A two-dimensional donor in a disc with a magnetic field and a flux line: local-energy bounds

In effective atomic units, H = ½(−i∇ + A)² − 1/r acts in the 2D continuum region r < 0.5, with ψ = 0 at r = 0.5. The vector potential A_φ = 4r + 0.25/r describes a uniform field B = 8 and a line of 0.25 flux quanta at the centre. States go as e^(imφ). The wave function is regular at r = 0. Bound E, the second level with m = 0, from both sides. Levels are counted within that sector.

Bounds, including intermediate ones, are rounded outwards (lower ones down, upper ones up). Gaps and shortfalls come from the printed numbers.

Here ½(m/r + A_φ)² = 0.03125/r² + 1 + 8r², so the kinetic energy has angular momentum 1/4. The terms 1 + 8r² are at least 1. Removing the wall at r = 0.5 lowers every level, to the Coulomb level n = 1/4 + 3/2 = 7/4, so E ≥ −1²/(2·1.75²) + 1 ≥ 0.8367. A share 0.11 of the kinetic energy holds −1/r above its level n = 3/4, −(8/9)/0.11. The other 0.89 sees the empty cavity, whose second level exceeds 69.76, so E ≥ 0.89·69.76 − (8/9)/0.11 + 1 ≥ 55.00. The tangent 1/r ≤ (1/32)/r² + 8 turns the empty cavity's Bessel order 1/4 into 0. That function's second positive zero exceeds 5.52, so E ≥ 5.52²/0.5 − 8 + 1 ≥ 53.94.

Put r = ½x and write the radial function as r^(1/4) f(x). On 0 < x < 1,
  Hf = [−2x f″ − 3f′ − (2 − x − 2x³)f]/x.
The boundary condition is f(1) = 0. Any such f with one simple node and a bounded local energy e = Hf/f is the second eigenfunction of H − e, with eigenvalue 0, so E lies between the extremes of e. The node is put at x = 5/11. For e to stay finite, f needs f′(0) = −(2/3)f(0) (the cusp), f″(1) = −(3/2)f′(1) and f″(5/11) = −(33/10)f′(5/11).

The simplest choice is f = 30525 − 20350x − 251666x² + 393324x³ − 140459x⁴ − 11374x⁵ = (1 − x)(5 − 11x)(6105 + 15466x − 14273x² − 1034x³). Then e = (517577 + 100882x + 5x² + 29898x³ − 28546x⁴ − 2068x⁵)/(6105 + 15466x − 14273x² − 1034x³), which is least near x = 0.45 and greatest at x = 1, so 55.9 ≤ E ≤ 98.7.

Degree 6 allows:
  f = (1 − x)(5 − 11x)(510 + 1292x − 101x² − 2396x³ + 1199x⁴) = 2550 − 1700x − 15567x² + 3848x³ + 43220x⁴ − 45540x⁵ + 13189x⁶,
  f′ = −1700 − 31134x + 11544x² + 172880x³ − 227700x⁴ + 79134x⁵,
  f″ = −31134 + 23088x + 518640x² − 910800x³ + 395670x⁴,
  x·Hf = 161620x − 51374x² − 1574083x³ + 2418708x⁴ − 925576x⁵ − 64222x⁶ + 99629x⁷ − 91080x⁸ + 26378x⁹,
  e = (32324 + 93162x − 87811x² − 2210x³ + 997x⁴ − 4792x⁵ + 2398x⁶)/(510 + 1292x − 101x² − 2396x³ + 1199x⁴).
Expand both polynomials in x^j(1 − x)^(6 − j):
j | numerator | denominator | ratio
0 | 32324 | 510 | 63.38
1 | 287106 | 4352 | 65.97
2 | 862859 | 14009 | 61.59
3 | 1224646 | 20320 | 60.27
4 | 883981 | 13975 | 63.25
5 | 299082 | 4326 | 69.14
6 | 34068 | 504 | 67.60
The denominators are positive, so f has no other zero and e is a weighted mean of the ratios. Rows 3 and 5, rounded outwards, prove 60.26 ≤ E ≤ 69.14. Subdivision sharpens that to 62.34 ≤ E ≤ 67.83, with e least near x = 0.43.

Degree 8 does better:
  f = (1 − x)(5 − 11x)(810 + 2052x − 131x² − 2831x³ − 1286x⁴ + 3267x⁵ − 1089x⁶) = 4050 − 2700x − 24577x² + 10513x³ + 37425x⁴ + 5770x⁵ − 71863x⁶ + 53361x⁷ − 11979x⁸,
  f′ = −2700 − 49154x + 31539x² + 149700x³ + 28850x⁴ − 431178x⁵ + 373527x⁶ − 95832x⁷,
  f″ = −49154 + 63078x + 449100x² + 115400x³ − 2155890x⁴ + 2241162x⁵ − 670824x⁶,
  x·Hf = 255220x − 174319x² − 1384803x³ − 387087x⁴ + 5582045x⁵ − 5432383x⁶ + 1525409x⁷ + 88859x⁸ − 155705x⁹ + 106722x¹⁰ − 23958x¹¹,
  e = (51044 + 128477x + 21869x² − 290086x³ + 140022x⁴ − 217x⁵ − 3661x⁶ + 6534x⁷ − 2178x⁸)/(810 + 2052x − 131x² − 2831x³ − 1286x⁴ + 3267x⁵ − 1089x⁶).
Expand both polynomials in x^j(1 − x)^(8 − j):
j | numerator | denominator | ratio
0 | 51044 | 810 | 63.02
1 | 536829 | 8532 | 62.92
2 | 2350440 | 36913 | 63.68
3 | 5397609 | 84835 | 63.62
4 | 7087402 | 111114 | 63.78
5 | 5451550 | 84373 | 64.61
6 | 2390244 | 36493 | 65.50
7 | 547124 | 8382 | 65.27
8 | 51804 | 792 | 65.41
Rows 1 and 6, rounded outwards, prove 62.91 ≤ E ≤ 65.50.

The next level in the sector is Δ ≈ 93.0 higher. Polynomials that share a numerical solution's node, near x = 0.4519, are fitted to flatten e about its energy. Checked exactly, they give:
degree | lower | upper | gap/Δ | seconds
7 | 62.9 | 65.3 | 0.026 | 0.01
9 | 64.162 | 64.248 | 9.2e-4 | 0.02
11 | 64.2069 | 64.2086 | 1.8e-5 | 0.03
13 | 64.207765 | 64.207790 | 2.7e-7 | 0.04

At E ≈ 64.21 the eigenfunction's series begins 1 − 0.667x − 6.19x² + 2.60x³ + 10.8x⁴ − 3.40x⁵, and f/4050 begins 1 − 0.667x − 6.07x² + 2.60x³ + 9.24x⁴ + 1.42x⁵. The printed f of degree 8 has ⟨r⟩ ≈ 0.2468, against 0.2475 for the eigenfunction (both uncertified). Its bounds are 0.028 Δ apart, while its mean energy is only 2.1e-5 Δ below E (from unrounded values). With the node held at 5/11, the fit of degree 13 gives only 63.1 ≤ E ≤ 65.1, a gap of 0.022 Δ. The comparison bounds fall short of the best upper bound by 0.68 Δ (free atom), 0.099 Δ (shared kinetic energy) and 0.11 Δ (inverse-square tangent).

Local-energy bounds on the same level as the outer wall moves:
outer wall's r | lower | upper
0.35 | 133.444 | 133.445
0.45 | 79.659 | 79.660
0.5 | 64.207 | 64.208
0.65 | 37.814 | 37.815